A ±J spin glass on the diamond lattice, repeating every 16 sites

The infinite diamond lattice has sites (0,0,0), (1,1,1), repeated with periods (2,2,0), (2,0,2) and (0,2,2), with metric R² = x² + y² + z². Spins σ = ±1 have H = −Σ J σσ′, with bonds on the pairs at R² = 3. The couplings have periods (4,4,0), (4,0,4) and (0,4,4). A cell's sites are a (0,0,0), b (2,2,0), c (1,1,1), d (3,3,1), e (2,0,2), f (0,2,2), g (4,2,2), h (2,4,2), i (3,1,3), j (1,3,3), k (5,3,3), l (3,5,3), m (2,2,4), n (4,4,4), o (3,3,5), p (5,5,5). Two letters name a bond, which may cross into the next cell. Unless listed, J = 1.

Sample 1: J = −1 on ai, bd, dg, gk.
Sample 2: J = −1 on ad, ai, dg, ei, hl, hp.
Sample 3: J = −1 on ac, ad, eo, gk, jm, ln, np.
Sample 4: J = −1 on ac, ai, bd, bl, dh, ek, fj, no, np.

Bound each sample's ground-state energy per cell, E₀, over all configurations of the infinite lattice.

Per cell, E = −S + 2W, where S is the sum of the strengths |J|, and W is that sum over the broken (positive) terms. A loop with a negative product of J is frustrated: it must break a bond. If such loops are weighted so that those through each term add to at most its strength, their total weight is at most W. Those tried here repeat no letter, and loops must close in the infinite lattice.

Sample 1 has S = 32. Its shortest candidates have 6 terms (acfomi, adblfj, adgpmj, adhpmi, aieofj, aigphj, bcfjhd, bdhpnk, bkgphl, dgimjh, ekgpmo, gimonk), and the best weights give W ≥ 7/2. Breaking aj, dh, fj, gp, hp, im, mo in 1/2 of the cells would pay for these, but gives adblnpmj only 1/2 of a break. Allowing up to 8 terms (36 candidates) gives 4.
The certificate puts weight 1 on acbknomi, adblnpmj, ceigdhjf, ekgphlfo. So E₀ ≥ −32 + 2·4 = −24.
Setting σ = +1 on the whole cell breaks ai, bd, dg, gk, so W = 4 and E₀ = −24. The shortest loops proved 88% of W.

Sample 2 has S = 32. Its shortest candidates have 6 terms (acbkgi, acblhj, acfomi, adbkei, adblfj, adhpmi, bdgpnl, bdhpnk, ceimjf, dgimjh, eigpno, eimpnk, fjhpno, hjmonl), and the best weights give W ≥ 4.
The certificate puts weight 1 on acbkgi, adblfj, eimpnk, hjmonl. So E₀ ≥ −32 + 2·4 = −24.
Setting σ = +1 only on d, h, i breaks bd, gi, hj, im, so W = 4 and E₀ = −24. A ground state can break terms with spare strength only at zero density, and here these are ce, cf, dg, dh, eo, fo, gp, hp.

Sample 3 has S = 32. Its shortest candidates have 6 terms (acblhj, acekgd, aceomj, acfomi, adbkei, adblfj, adhpmi, aieofj, bdhpnk, bkeofl, bkgphl, ceimjf, ceknlf, dgimjh, eimpnk, fjhpno, fjmpnl, gimonk), and the best weights give W ≥ 13/3. Breaking ek, fj, im in 2/3 of the cells and ac, aj, bk, bl, hp, jm, kn in 1/3 of the cells would pay for these, but gives aceompgd only 1/3 of a break. Allowing up to 8 terms (42 candidates) gives 5.
The certificate puts weight 1/2 on acblhj, aieofj, adbkei, bkgphl, ceknlf, dgimjh, fjmpnl, gimonk, aceompgd, bcfonphd. So E₀ ≥ −32 + 2·5 = −22.
Setting σ = +1 only on a, j, k, n, o, and reversing all spins with each step of (4,0,4), breaks ek, fj, hj, hp, mo, so W = 5 and E₀ = −22. The shortest loops proved 87% of W.

Sample 4 has S = 32. Its shortest candidates have 6 terms (aceomj, adbkei, adblfj, aigphj, bceigd, bcfjhd, bcfonk, bdgpnl, bdhpnk, bkgphl, ceimjf, ceknlf, dgimjh, dgknlh, ekgpmo, fjhpno, gimonk, hjmonl), and the best weights give W ≥ 13/3. Allowing up to 8 terms (42 candidates) gives 5.
The certificate puts weight 1/2 on aceomj, adblfj, adbkei, bcfonk, dgknlh, dgimjh, ekgpmo, fjhpno, acblhpgi, ceimpnlf. So E₀ ≥ −32 + 2·5 = −22.
Setting σ = −1 only on a, d, g, k, n, and reversing all spins with each step of (0,4,4), breaks bk, eo, fj, gi, ln, so W = 5 and E₀ = −22. The shortest loops proved 87% of W.

All this took 0.3 s.